Weighted clusters for the SU(3) Heisenberg model on the pendant-spin triangular lattice, J = (1, 1)

SU(3) spins, each with three colours, sit on the infinite triangular lattice with one extra site hanging from every site. Its 2D cell has two sites (A, B), and A(1,0) is A shifted by (1,0) cells. Each cell's four bonds form two symmetry classes:
class 1, J₁ = 1: A–A(1,0), A–A(0,1), A–A(1,−1) (making a connected net)
class 2, J₂ = 1: A–B (to the pendant sites, making dimers)
H = Σ J Pᵢⱼ counts each bond once. Pᵢⱼ swaps two sites' colours. Bound the ground-state energy per site, e.

Bounds are rounded outwards (lower ones down, upper ones up), and a tiny safety margin can shift even round values. Unless stated otherwise, gaps and percentages come from the printed numbers.

Let p₁, p₂ be the means of ⟨P⟩ over each class. Then e = 1.5 p₁ + 0.5 p₂. The contents of Young diagrams with at most three rows show p₂ ≥ −1 on a bond and 6p₁ + p₂ ≥ −2 on a seven-arm star (A, B, A(1,0), A(−1,0), A(0,1), A(0,−1), A(1,−1), A(−1,1)). Multiplying by 0.25 and 0.25 and summing gives e ≥ −0.7500.

Any state bounds e from above. These repeat a unit along the given cell vectors, perhaps with commuting or disjoint gates on top, so that interval arithmetic can evaluate them on the infinite lattice.
optimized unit | repeated by | e ≤
six unentangled spins | (1,1) (1,−2) | 10⁻⁶
two 10-site clusters | (5,−5) (1,1) | −0.2925
two 10-site clusters joined by four 3-site gates | (5,−5) (1,1) | −0.3331

For Anderson's cluster bound, spread one cell's total couplings, 3 for p₁ and 1 for p₂, over the matching terms in a cluster, to make an operator W. Averaged over its symmetry copies, ⟨W⟩ = 2e in the ground state, so e ≥ λ/2 for its lowest eigenvalue λ. The weights can be tuned, and other terms added with weights that cancel over equivalent places, since neither changes that average. These are five of 28 clusters tried with tuned weights, each the best trade-off of bound and simplicity in its size range, except IV, picked as a weaker contrast:
I, a class-1 bond with three of its ten neighbours: A, A(1,0), B, A(0,1), A(1,−1)
II, A with six of its seven neighbours: A, A(−1,0), A(0,−1), A(−1,1), A(0,1), A(1,−1), B
III, A with its seven neighbours and one further site: A, A(−1,0), A(0,−1), A(−1,1), A(1,0), A(0,1), A(1,−1), B, B(−1,0)
IV, a class-1 triangle with three of its twelve neighbours and three further sites: A, A(1,0), A(0,1), A(1,1), A(1,−1), A(−1,1), B(1,1), B(1,−1), B(−1,1)
V, A with its seven neighbours and three further sites: A, A(−1,0), A(0,−1), A(−1,1), A(1,0), A(0,1), A(1,−1), B, B(−1,0), A(1,−2), A(−1,2)

The table has certified lower bounds on e, with the number of free weights in brackets. The gap is from a row's best bound to the best trial state's energy, relative to 0.9998, that state's depth below the infinite-temperature energy 2/3.
cluster | sites | bonds by class | equal weights | tuned weights | added pair terms | added three-site terms | gap | seconds
I | 5 | 5+1 | −1.0359 | −1.0001 (2) | −0.9492 (3) | −0.8856 (5) | 55% | 0.1
II | 7 | 9+1 | −0.9250 | −0.7117 (4) | −0.7070 (8) | −0.6864 (20) | 35% | 0.5
III | 9 | 12+2 | −0.8430 | −0.6319 (7) | −0.6044 (16) | −0.5895 (47) | 26% | 3
IV | 9 | 9+3 | −0.9687 | −0.9497 (1) | none free | −0.9408 (2) | 61% | 0.4
V | 11 | 16+2 | −0.9878 | −0.6319 (9) | −0.5946 (24) | not run | 26% | 15
On III, tuned weights close 41% of the gap from −0.8430, added pair terms 5.4% and added three-site terms 2.9%. The 7 sites of II beat the 9 of IV by 0.2544.

Number the sites of III from 1 to 9. Each row's terms share its weight evenly.
for | terms | equal weight | mean in a ground state of that W | tuned weight
p₁ | 1–2 | 0.25 | 0.238 | 0.5471
p₁ | 1–3, 1–4 | 0.5 | −0.176 | 0.9072
p₁ | 1–5 | 0.25 | −0.189 | 0.4513
p₁ | 1–6, 1–7 | 0.5 | −0.253 | 0.9024
p₁ | 2–3, 2–4 | 0.5 | −0.430 | 0.0882
p₁ | 3–7, 4–6 | 0.5 | −0.546 | 0.0535
p₁ | 5–6, 5–7 | 0.5 | −0.418 | 0.0503
p₂ | 1–8 | 0.5 | −0.605 | 0.8827
p₂ | 2–9 | 0.5 | −0.968 | 0.1173
Equal weights let p₁ be −0.546 on 3–7 but 0.238 on the equivalent 1–2. Tuning gives these two terms the weights 0.027 and 0.55, and both means become −0.190 in a mixture of the tuned W's lowest states. For the Young diagrams [4,4,1], [5,3,1], [4,3,2], [6,2,1], [5,2,2], W's lowest levels are −1.2637, −1.2637, −1.2637, −1.2634, −1.2627, and no other sector goes below the least of them. With these rounded weights, interval Cholesky factorization proves W ≥ −1.2638, so e ≥ −0.6319.

That optimum still tells apart operators that the lattice makes equivalent. Added terms equalize the sets (a) and (b) in turn, each the best of up to four tried, using eight of the nine further free weights.
set | added terms | mean just before its turn | weight
(a) | P on 1–9 | 0.716 | 0.14
(a) | P on 2–8 | 0.320 | −0.029
(a) | P on 3–8, 4–8 | 0.151 | −0.069
(a) | P on 3–9, 4–9 | −0.055 | 0.066
(a) | P on 5–8 | 0.115 | −0.035
(a) | P on 6–8, 7–8 | 0.128 | −0.073
(b) | P on 2–6, 2–7 | 0.703 | −0.049
(b) | P on 3–4 | 0.934 | 0.017
(b) | P on 3–5, 4–5 | 0.884 | 0.02
(b) | P on 6–7 | 0.934 | 0.012
The nine earlier weights are now 0.503, 0.938, 0.46, 0.918, 0.123, 0.021, 0.037, 0.92, 0.08. With this rounding, W ≥ −1.2094, so e ≥ −0.6047, a gain of 0.0272. With unrounded weights, the two steps bring 90% and 10% of the gain. The table's −0.6044 comes from a separate certificate, with all 16 free weights tuned to seven decimals.

The best lower bound is the table's entry for III with added three-site terms, whose certificate isn't printed. So −0.5895 ≤ e ≤ −0.3331, which is 0.3331 to 0.5895 below the unentangled state's 0.
uncertified mean | optimum of cluster III | best trial state | difference × coefficient in e
p₁ | −0.2196 | −0.0255 | 0.2912
p₂ | −0.5202 | −0.5898 | −0.0348
The last column adds up to 0.2564, which is cluster III's gap.

Retuning cluster III, without added terms, at other values of J₂ gives these bounds, beside its uncertified means:
J₂ | e ≥ | p₁ | p₂
0.25 | −0.4884 | −0.33 | −0.001
0.5 | −0.5001 | −0.30 | −0.20
0.75 | −0.5534 | −0.23 | −0.55
1.25 | −0.7251 | −0.15 | −0.79
1.5 | −0.8273 | −0.13 | −0.84
2 | −1.0460 | −0.10 | −0.90
Used as a trial state at another J₂, the original ground state has energy e + (0.5 p₂)(J₂ − 1), which can't be below that row's bound. Since e ≤ −0.3331, J₂ = 0.25 gives p₂ ≤ (−0.4884 + 0.3331)/(−0.375) ≤ 0.415.